How much frustration a ferromagnet on the ruby lattice with the short diagonals of its hexagons survives, J = (−1, −0.5, J₃)

Spins 1/2 sit on the infinite ruby lattice with the short diagonals of its hexagons. Its 2D cell has six sites (A1 to A6), and A2(1,0) is A2 shifted by (1,0) cells. Each cell's 18 bonds form three symmetry classes:
class 1, J₁ = −1: A1–A2(1,0), A1–A4(1,−1), A2–A4(0,−1), A3–A5(0,−1), A3–A6(1,−1), A5–A6(1,0) (making triangles)
class 2, J₂ = −0.5: A1–A3, A1–A5, A2–A3, A2–A6, A4–A5, A4–A6 (making hexagons)
class 3, J₃ > 0: A1–A2, A1–A4, A2–A4, A3–A5, A3–A6, A5–A6 (short diagonals, making triangles)
H = Σ J Sᵢ·Sⱼ counts each bond once, with ħ = 1. Bound J₃*, the largest J₃ at which the fully polarized state is a ground state.

Bounds are rounded outwards (lower ones down, upper ones up). Gaps and percentages come from the printed bounds.

Let p₁, p₂, p₃ average the singlet projector Π = 1/4 − S·S by class. A cell's energy exceeds the polarized state's by 6p₁ + 3p₂ − 6J₃p₃. Three spins obey aΠ₁₂ + bΠ₂₃ ≥ Π₁₃/(1/a + 1/b) for a, b > 0, like conductances in series. The path A1–A3–A2 spans a class-3 bond. Sharing each ferromagnetic coupling among that path's symmetry copies gives 1/4 to each of its two class-2 bonds. So J₃* ≥ 1/(2 × 4) = 1/8.

To test magnons of long wavelength, tilt the spins by small angles proportional to u = 0, −1, −1, 1, 1, 0 on A1, A2, A3, A4, A5, A6, growing by 1 and 2 per cell along the axes. A bond's Π is then proportional to (Δu)², and by class Σ(Δu)² is 0, 4 × 1² = 4 and 4 × 1² + 2 × 2² = 12. So J₃* ≤ (0.5 × 4)/12 = 1/6 < 0.167.

This optimized state lies below the polarized one for J₃ over its entry, by interval arithmetic.
state | J₃* ≤
24 unentangled spins, repeated by (2,−4) (1,0), with p₃ = 0.10 | 0.189
A search for compact bound states of two, three or four magnons found none that beats one magnon.

Spread the coefficients of 6p₁ + 3p₂ − 6J₃p₃ over a cluster to make an operator W, perhaps with added terms whose weights cancel over equivalent places. If W ≥ 0, then summing its symmetry copies shows that no state lies below the polarized one, so J₃* ≥ J₃. Here are six of 50 clusters tried with tuned weights, each the best trade-off of bound and simplicity in its size range, except IV, picked as a weaker contrast:
I, A1 with four of its six neighbours and two further sites: A1, A3, A5, A2, A4, A6(1,0), A6(1,−1)
II, a class-1 triangle with six of its twelve neighbours: A1, A2(1,0), A4(1,−1), A3, A5, A3(1,0), A6(1,0), A5(1,−1), A6(1,−1)
III, A1 with its six neighbours and four further sites: A1, A2(1,0), A4(1,−1), A3, A5, A2, A4, A6(1,0), A6(1,−1), A3(1,0), A5(1,−1)
IV, a class-3 triangle with its nine neighbours: A1, A2, A4, A3, A5, A6, A1(−1,0), A2(1,0), A2(0,1), A4(0,−1), A1(−1,1), A4(1,−1)
V, a class-1 triangle with ten of its twelve neighbours: A1, A2(1,0), A4(1,−1), A3(1,0), A6(1,0), A5, A5(1,−1), A3, A6(1,−1), A2, A2(1,−1), A4, A1(1,−1)
VI, A1 with its six neighbours and seven further sites: A1, A3, A5, A6, A2, A4, A2(1,0), A4(1,−1), A6(1,0), A6(1,−1), A3(1,0), A5(1,−1), A3(0,1), A5(0,−1)
The table has the best J₃ at which a search by Newton's method certified each, to 0.001, with the number of free weights in brackets.
cluster | sites | equal weights | tuned weights | added pair terms | added four-site terms | gap relative to 0.167 | seconds
I | 7 | 0.069 | 0.133 (3) | none free | 0.135 (4) | 19% | 0.3
II | 9 | 0.149 | 0.149 (1) | none free | none free | 11% | 0.2
III | 11 | 0.068 | 0.153 (9) | 0.157 (18) | not run | 6.0% | 2
IV | 12 | 0.138 | 0.139 (2) | none free | not run | 17% | 1
V | 13 | 0.071 | 0.155 (11) | 0.161 (28) | not run | 3.6% | 15
VI | 14 | 0.123 | 0.154 (13) | 0.159 (33) | not run | 4.8% | 32

At J₃ = 0.15, number the sites of III from 1 to 11 and share out these weights evenly:
Π, class 1, total 6: 2.22 over 1–2, 1–3; 0.71 over 2–3; 2.15 over 4–9, 5–8; 0.92 over 10–11
Π, class 2, total 3: 1.28 over 1–4, 1–5; 0.69 over 2–8, 3–9; 0.72 over 2–10, 3–11; 0.31 over 4–6, 5–7
Π, class 3, total −0.9: −0.16 over 1–6, 1–7; −0.34 over 4–5; 0.04 over 6–7; −0.44 over 8–10, 9–11
Interval Cholesky factorization proves W ≥ 0.0028 outside the polarized multiplet, where it vanishes, so J₃* ≥ 0.15. The table's 0.153 comes from a separate certificate at that J₃, with the weights tuned to seven decimals.

The best lower bound is the table's entry for V with added pair terms, whose certificate isn't printed. So 0.161 ≤ J₃* ≤ 0.167. Cluster V closes 86% of the distance from 0.125 to 0.167. No state tried beats the single magnon's 0.167, but the bounds leave room for one.